Hydrogen in a lens-shaped cavity

Hard paraboloids keep an electron to r + z < 4 and r − z < 4, with H = −½∇² − 1/r, in atomic units. Enclose E, the lowest level with L_z = 1, in the 3D continuum.

Bounds are rounded outwards (lower ones down, upper ones up), as are the least and greatest ratios before they are added. Gaps come from the printed numbers.

The cavity runs from z = −2 to 2, so the free atom gives E ≥ −0.125. The ball of radius 2 about the nucleus fits inside, so a local-energy bound in it gives E ≤ 1.577. The ball of radius 4 contains the cavity, so a local-energy bound in it gives E ≥ 0.1435.

With ξ = r + z, η = r − z and ψ = (x + iy) f(ξ)g(η), r(H − ε)ψ/ψ = α(ξ) + β(η) − 1, where
  αf = −ξf″ − 2f′ − ½εξf,
  βg = −ηg″ − 2g′ − ½εηg.
For positive f and g that vanish at the wall, min α + min β ≥ 1 proves E ≥ ε, and max α + max β ≤ 1 proves E ≤ ε, since (H − ε)ψ/ψ then has one sign (Barta). Put ξ = 4t in f and η = 4t in g, with derivatives in t from now on. When a quotient's numerator and denominator are expanded in t^j(1 − t)^(n − j), it is a weighted mean of the ratios of their coefficients.

At ε = 0.57:
  αf = −0.25t f″ − 0.5f′ − 1.14t f, and a finite α needs f″(1) = −2f′(1),
  f = (1 − t)(8 − 4t² + t³) = 8 − 8t − 4t² + 5t³ − t⁴,
  α = (4 + 0.88t − 5t² + 4.56t³ − 1.14t⁴)/(8 − 4t² + t³),
  with ratios 4/8 ≈ 0.5000, 16.88/32 ≈ 0.5275, 21.64/44 ≈ 0.4918, 13.2/25 ≈ 0.5280, 3.3/5 ≈ 0.6600.
  βg = −0.25t g″ − 0.5g′ − 1.14t g, and a finite β needs g″(1) = −2g′(1),
  g = (1 − t)(31 − t − 14t² + 2t³ + t⁴) = 31 − 32t − 13t² + 16t³ − t⁴ − t⁵,
  β = (16 + 0.16t − 11.36t² + 8.46t³ − 2.28t⁴ − 1.14t⁵)/(31 − t − 14t² + 2t³ + t⁴),
  with ratios 16/31 ≈ 0.5161, 80.16/154 ≈ 0.5205, 149.28/292 ≈ 0.5112, 135.34/264 ≈ 0.5127, 61.2/114 ≈ 0.5368, 9.84/19 ≈ 0.5179.
Since 0.491 + 0.511 > 1, E ≥ 0.57.

At ε = 0.62:
  αf = −0.25t f″ − 0.5f′ − 1.24t f,
  f = (1 − t)(19 + t − 11t² + 3t³) = 19 − 18t − 12t² + 14t³ − 3t⁴,
  α = (9 + 3.44t − 16.24t² + 13.64t³ − 3.72t⁴)/(19 + t − 11t² + 3t³),
  with ratios 9/19 ≈ 0.4737, 39.44/77 ≈ 0.5122, 48.08/106 ≈ 0.4536, 27.48/60 ≈ 0.4580, 6.12/12 ≈ 0.5100.
  βg = −0.25t g″ − 0.5g′ − 1.24t g,
  g = (1 − t)(44 + 2t − 21t² − t³ + 5t⁴ − t⁵) = 44 − 42t − 23t² + 20t³ + 6t⁴ − 6t⁵ + t⁶,
  β = (21 + 0.94t − 6.98t² − 8.46t³ + 11.74t⁴ − 6.2t⁵ + 1.24t⁶)/(44 + 2t − 21t² − t³ + 5t⁴ − t⁵),
  with ratios 21/44 ≈ 0.4773, 126.94/266 ≈ 0.4772, 312.72/649 ≈ 0.4818, 393.02/815 ≈ 0.4822, 268.88/556 ≈ 0.4836, 94.68/196 ≈ 0.4831, 13.28/28 ≈ 0.4743.
Since 0.513 + 0.484 < 1, E ≤ 0.62.

Polynomials fitted to flatten α and β do better, and are checked exactly. Numerical solutions guide the fits and each ε. The ranges are taken at ε ≈ E, and gaps are relative to the rise 0.718 above the free level. Degree 2 gave no enclosure.
degree | range of α | range of β | lower | upper | relative gap | seconds
3 | 0.23 | 0.23 | 0.49 | 0.95 | 0.64 | 0.2
4 | 0.016 | 0.016 | 0.580 | 0.605 | 0.035 | 0.1
6 | 1.7e-4 | 1.7e-4 | 0.59338 | 0.59362 | 3.3e-4 | 0.1
8 | 7.6e-7 | 7.6e-7 | 0.5934971 | 0.5934983 | 1.7e-6 | 0.1
11 | 3.5e-10 | 3.5e-10 | 0.59349771628 | 0.59349771677 | 6.8e-10 | 0.3
α and β approach the separation constants 0.5000 and 0.5000 (uncertified).

Varying the limit on r + z:
limit on r + z | lower | upper
2.8 | 1.00867 | 1.00868
3.6 | 0.69837 | 0.69838
4 | 0.59349 | 0.59350
5.6 | 0.34119 | 0.34120